Sums of squares for the gap of a 6-state chain with a matrix-product ground state

On an infinite chain with the states |0⟩, |1⟩, |2⟩, |3⟩, |4⟩, |5⟩, Ω has amplitudes ⋯A(s₁)A(s₂)⋯, where
A(0) = [[0,0,0], [0,0,1], [0,0,0]]
A(1) = [[1,0,0], [0,−1,0], [0,0,−1]]
A(2) = [[0,0,1], [0,0,0], [0,0,0]]
A(3) = [[0,0,0], [1,0,0], [0,−1,0]]
A(4) = [[0,0,0], [0,0,0], [1,0,0]]
A(5) = [[0,1,0], [0,0,2], [0,0,0]]
In H = Σhᵢ, each h projects 2 adjacent sites on the kernel of their density matrix in Ω. Bound the bulk gap Δ.

All bounds are rounded outwards (lower ones down, upper ones up). The percentage width comes from the printed bounds.

The entries of A(s₁)A(s₂) give the 2-site states that occur in Ω:
(1,1): |11⟩ + |24⟩ + |53⟩
(1,2): |15⟩ − |23⟩ − |51⟩
(1,3): |12⟩ − |21⟩ + |50⟩ + 2|55⟩
(2,1): |04⟩ − |13⟩ + |31⟩ + 2|54⟩
(2,2): −|03⟩ + |11⟩ + |35⟩ − 2|53⟩
(2,3): −|01⟩ − |10⟩ − 2|15⟩ + |32⟩ − 2|51⟩
(3,1): −|14⟩ − |33⟩ + |41⟩
(3,2): |13⟩ + |31⟩ + |45⟩
(3,3): |11⟩ − |30⟩ − 2|35⟩ + |42⟩
They span 9 of 36 dimensions. Products of length 2 span all 3×3 matrices and 3 sites have exactly 9 zero-energy states. So on any longer stretch those differ only by their end indices, and Ω is the infinite chain's only one. The range of h, split into the parts P that it does not mix, is the orthogonal complement, spanned by these orthogonal vectors (squared norms in brackets):
P₁: φ₁ = |00⟩ (1); φ₂ = |02⟩ (1); φ₃ = |05⟩ (1); φ₄ = |20⟩ (1); φ₅ = |22⟩ (1); φ₆ = |25⟩ (1); φ₇ = |34⟩ (1); φ₈ = |40⟩ (1); φ₉ = |43⟩ (1); φ₁₀ = |44⟩ (1); φ₁₁ = |52⟩ (1)
P₂: φ₁₂ = |01⟩ − |10⟩ (2); φ₁₃ = |01⟩ + |10⟩ − |15⟩ − |23⟩ (4); φ₁₄ = |01⟩ + |10⟩ + 2|23⟩ − 2|32⟩ − 2|51⟩ (14); φ₁₅ = 9|01⟩ + 9|10⟩ + 7|15⟩ + 11|23⟩ + 24|32⟩ − 4|51⟩ (924)
P₃: φ₁₆ = |30⟩ + |42⟩ (2); φ₁₇ = |03⟩ − |30⟩ + |35⟩ + |42⟩ (4); φ₁₈ = 2|03⟩ + 2|11⟩ − 2|24⟩ + |30⟩ − |42⟩ (14); φ₁₉ = 17|03⟩ − 4|11⟩ + 18|24⟩ + 5|30⟩ − 7|35⟩ − 5|42⟩ − 14|53⟩ (924)
P₄: φ₂₀ = |04⟩ + |13⟩ − |45⟩ (3); φ₂₁ = |04⟩ − |31⟩ + |45⟩ (3); φ₂₂ = 2|04⟩ − 2|13⟩ + 2|31⟩ − 3|54⟩ (21)
P₅: φ₂₃ = |12⟩ + |21⟩ (2); φ₂₄ = |12⟩ − |21⟩ − |55⟩ (3); φ₂₅ = |12⟩ − |21⟩ − 6|50⟩ + 2|55⟩ (42)
P₆: φ₂₆ = |14⟩ − |33⟩ (2); φ₂₇ = |14⟩ + |33⟩ + 2|41⟩ (6)

The transfer map E(X) = ΣA(s)XA(s)ᵀ is [[1,1,1], [1,1,5], [1,1,1]] on X₁₁,X₂₂,X₃₃, [[−1,2], [−1,1]] on X₁₂,X₂₃ (likewise transposed) and −1 on X₁₃ (likewise transposed). From (x + 1)³x(x − 4)(x² + 1)² = 0 its top eigenvalue is λ = 4, with left eigenvector L = diag(1, 1, 2) and right R = diag(1, 2, 1). The next in modulus is 1.00e^(±0.50πi), so the correlation length is 0.721.

Upper bound. Superpose, with phases zˣ = e^(ikx), the states in which site x has B in place of A, where B(0) = e₂₂, B(1) = 2e₂₁ − e₃₂, B(2) = e₁₂ + 2e₂₃, B(3) = 0, B(4) = 0, B(5) = 4e₂₂ in matrix units eᵢⱼ. A term of H feels only the copies with B under it, and each φ with N ≠ 0 contributes:
φ | N = ⟨φ|BA + zAB⟩ | tr(N†LNR)/‖φ‖²
φ₁ | e₂₃ | 1
φ₃ | 2e₂₃ | 4
φ₄ | e₁₃ | 1
φ₆ | 2e₁₃ | 4
φ₁₁ | 2ze₁₃ | 4
φ₁₂ | −e₂₂ + e₃₃ | 2
φ₁₃ | −e₁₁ + (−1+2z)e₂₂ + e₃₃ | 13/4 − 2 cos k
φ₁₄ | (2−4z)e₁₁ + 3e₂₂ + (−1+4z)e₃₃ | 36/7 − (16/7) cos k
φ₁₅ | (11−8z)e₁₁ + (−1−14z)e₂₂ + (−23−48z)e₃₃ | 6245/924 + (358/77) cos k
φ₁₇ | e₂₁ − 2ze₃₂ | 17/4
φ₁₈ | (2−4z)e₂₁ + 2e₃₂ | 18/7 − (8/7) cos k
φ₁₉ | (−11+8z)e₂₁ + (−4+14z)e₃₂ | 1033/924 − (52/77) cos k
φ₂₀ | −e₃₁ | 2/3
φ₂₁ | 2ze₃₁ | 8/3
φ₂₂ | (2−4z)e₃₁ | 40/21 − (32/21) cos k
φ₂₃ | −e₁₂ − 2ze₂₃ | 3
φ₂₄ | (1−2z)e₁₂ + (−4−2z)e₂₃ | 10 + (8/3) cos k
φ₂₅ | (1+4z)e₁₂ + (−4−2z)e₂₃ | 9/7 + (16/21) cos k
The sum 13540/231 + (104/231) cos k, over λ²tr(LR) = 80, is the energy per site: 677/924 at k = π/2. Copies 0,1,2,3 sites apart overlap by 12/5, 0, −13/40, 0, and the Fourier sum of all overlaps is the squared norm per site, 232/75. So Δ ≤ 0.237. The single mode Σₓe^(ikx)(Oₓ − ⟨O⟩)Ω with O = |5⟩⟨0| and k = π gives 295/616. Optimizing B on 1, 2 sites (45, 270 parameters, 0.2 s) gives Δ ≤ 0.228, 0.208 at k = 11π/24.

Lower bounds. Let εₘ be the least nonzero level of m consecutive terms with open ends. Terms more than 1 apart commute, so their products are ≥ 0, and ‖h‖ ≤ 1. Squaring the block and adding its translates, as Knabe did, then gives Δ ≥ (mεₘ − 1)/(m − 1), which no length below makes positive. More flexibly, a semidefinite program makes Σᵢⱼhᵢhⱼ/(m − |i − j|) − γΣhᵢ/m + Y⊗1 − 1⊗Y ≥ 0 on the block, where Y acts on the excited states of m − 1 terms, within each class of strings that they connect. Over all translates Y cancels and only distant products are missing, so H² ≥ γH and Δ ≥ γ.
m | largest matrix | εₘ ≥ | unknowns in Y | γ | seconds
2 | 35 | 0.1629 | 46 | fails (≈ −0.33) | 0.08
3 | 182 | 0.1811 | 2325 | 0.181 | 6

What mattered at m = 3. Each version of that inequality is limited by a worst block state (uncertified), whose products at distance 0, 1, … add up to about the best γ, in units of its energy. With Y = 0 it has 20, 52, 28% of its energy on successive terms, whereas Y forces equal shares.
version | % of its energy in the leading parts of h | products by distance | γ
Y = 0 | P₂: 28, P₁: 27, P₅: 22, P₃: 10, the rest: 13 | 1.000, −1.232, 0.032 | none
no products beyond distance 1 | P₃: 25, P₂: 21, P₁: 19, P₄: 14, the rest: 21 | 1.000, −1.117 | none
full | P₂: 24, P₁: 21, P₅: 20, P₃: 18, the rest: 17 | 1.000, −0.901, 0.082 | 0.181
The best trial state puts 27, 28, 13, 5, 26, 1% of its energy in P₁, P₂, P₃, P₄, P₅, P₆.

So 0.181 ≤ Δ ≤ 0.208, a width of 13% of the upper bound. A ring of 5 sites has gap 0.211 (uncertified), but these bounds are for the infinite chain.